Five strictly correlated electrons in a row of two Gaussian dots

On a continuous line, the density ρ is a sum of normalized peaks, with weights 2.1 for exp(−x²) and 2.9 for exp(−(x − 3)²). Pairs at distance d repel with w = 1/d. V is the least mean repulsion of any plan, a joint distribution of the five positions with density ρ.

Bounds on the repulsion are rounded outwards (lower ones down, upper ones up), but the terms of a sum to the nearest. Gaps come from the printed numbers.

Let N(x) be the mean number to the left of x. For falling, convex w, Seidl's plan is optimal (Colombo, De Pascale and Di Marino): draw t uniformly from (0, 1), and put the electrons where N(x) = t, t + 1, t + 2, t + 3 and t + 4. It keeps the count in every interval as steady as whole numbers allow. Here the electrons' territories meet at x = −0.04, 1.14, 2.65 and 3.28.

To bound its energy, cut t into K equal slices. Since w is convex, a pair's mean repulsion in a slice is at least w at its mean distance (Jensen), and at most the chord of w there, drawn across all distances that the positions' ranges allow (w at the least, if they are unbounded). For K = 5, with the chords from unrounded positions:
t | ranges of the positions | mean positions | repulsion ≥ | ≤
0 to 0.2 | −∞ to −0.93, −0.04 to 0.13, 1.14 to 1.76, 2.65 to 2.78, 3.28 to 3.42 | −1.2572, 0.0423, 1.4516, 2.7173, 3.3505 | 0.7695 + 0.3692 + 0.2516 + 0.2170 + 0.7096 + 0.3738 + 0.3023 + 0.7901 + 0.5266 + 1.5793 ≥ 5.88 | 6.65
0.2 to 0.4 | −0.93 to −0.62, 0.13 to 0.30, 1.76 to 2.11, 2.78 to 2.91, 3.42 to 3.58 | −0.76, 0.21, 1.95, 2.85, 3.50 | 1.031 + 0.369 + 0.277 + 0.235 + 0.575 + 0.379 + 0.304 + 1.111 + 0.645 + 1.538 ≥ 6.46 | 6.74
0.4 to 0.6 | −0.62 to −0.40, 0.30 to 0.50, 2.11 to 2.33, 2.91 to 3.03, 3.58 to 3.77 | −0.51, 0.40, 2.23, 2.97, 3.67 | 1.099 + 0.365 + 0.287 + 0.239 + 0.546 + 0.389 + 0.306 + 1.351 + 0.694 + 1.429 ≥ 6.70 | 6.95
0.6 to 0.8 | −0.40 to −0.21, 0.50 to 0.75, 2.33 to 2.50, 3.03 to 3.15, 3.77 to 4.05 | −0.305, 0.621, 2.421, 3.092, 3.898 | 1.080 + 0.367 + 0.294 + 0.238 + 0.556 + 0.405 + 0.305 + 1.490 + 0.677 + 1.241 ≥ 6.65 | 6.90
0.8 to 1 | −0.21 to −0.04, 0.75 to 1.14, 2.50 to 2.65, 3.15 to 3.28, 4.05 to ∞ | −0.128, 0.926, 2.579, 3.218, 4.361 | 0.949 + 0.369 + 0.299 + 0.223 + 0.605 + 0.436 + 0.291 + 1.565 + 0.561 + 0.875 ≥ 6.17 | 7.00

Averaging over the slices, with the last upper bound standing for V in gap/V:
K | V ≥ | V ≤ | gap/V | time
1 | 6.21 | no bound | – | 0.01 s
2 | 6.30 | 9.49 | 50% | 0.01 s
5 | 6.372 | 6.848 | 7.4% | 0.03 s
20 | 6.397 | 6.438 | 0.64% | 0.1 s
100 | 6.3997 | 6.4030 | 0.052% | 0.5 s
500 | 6.39994 | 6.40031 | 0.0058% | 2 s

The dual certificate is the Kantorovich potential u, whose slope at x is the leftward force from the other electrons when one is at x. With u(−∞) = 0, uncertified and from unrounded positions:
x | ρ | N(x) | the others | u′ | u
−1.5 | 0.12 | 0.036 | 0.0, 1.2, 2.7, 3.3 | 0.69 | 1.51
−1 | 0.44 | 0.165 | 0.1, 1.7, 2.8, 3.4 | 1.09 | 1.95
−0.5 | 0.92 | 0.503 | 0.4, 2.2, 3.0, 3.7 | 1.50 | 2.61
0 | 1.2 | 1.050 | −1.4, 1.3, 2.7, 3.3 | 0.32 | 3.25
0.5 | 0.93 | 1.597 | −0.4, 2.3, 3.0, 3.8 | −0.68 | 3.03
1 | 0.47 | 1.942 | −0.1, 2.6, 3.2, 4.5 | −0.17 | 2.80
1.5 | 0.30 | 2.114 | −1.1, 0.1, 2.7, 3.4 | 0.33 | 2.81
2 | 0.62 | 2.323 | −0.7, 0.2, 2.9, 3.5 | 1.33 | 3.21
2.5 | 1.3 | 2.795 | −0.2, 0.7, 3.2, 4.0 | 2.32 | 4.16
3 | 1.6 | 3.550 | −0.5, 0.5, 2.3, 3.7 | −0.24 | 4.84
3.5 | 1.3 | 4.305 | −0.7, 0.2, 2.0, 2.8 | −2.93 | 3.83
4 | 0.60 | 4.772 | −0.2, 0.7, 2.5, 3.1 | −1.92 | 2.59
4.5 | 0.17 | 4.951 | −0.1, 1.0, 2.6, 3.3 | −1.05 | 1.87

Moving the peaks, with their shapes fixed (K = 200):
centres | V ≥ | V ≤
0, 1.5 | 9.4901 | 9.4916
0, 2.25 | 7.4040 | 7.4054
0, 4.5 | 5.5690 | 5.5703
0, 6 | 5.2016 | 5.2030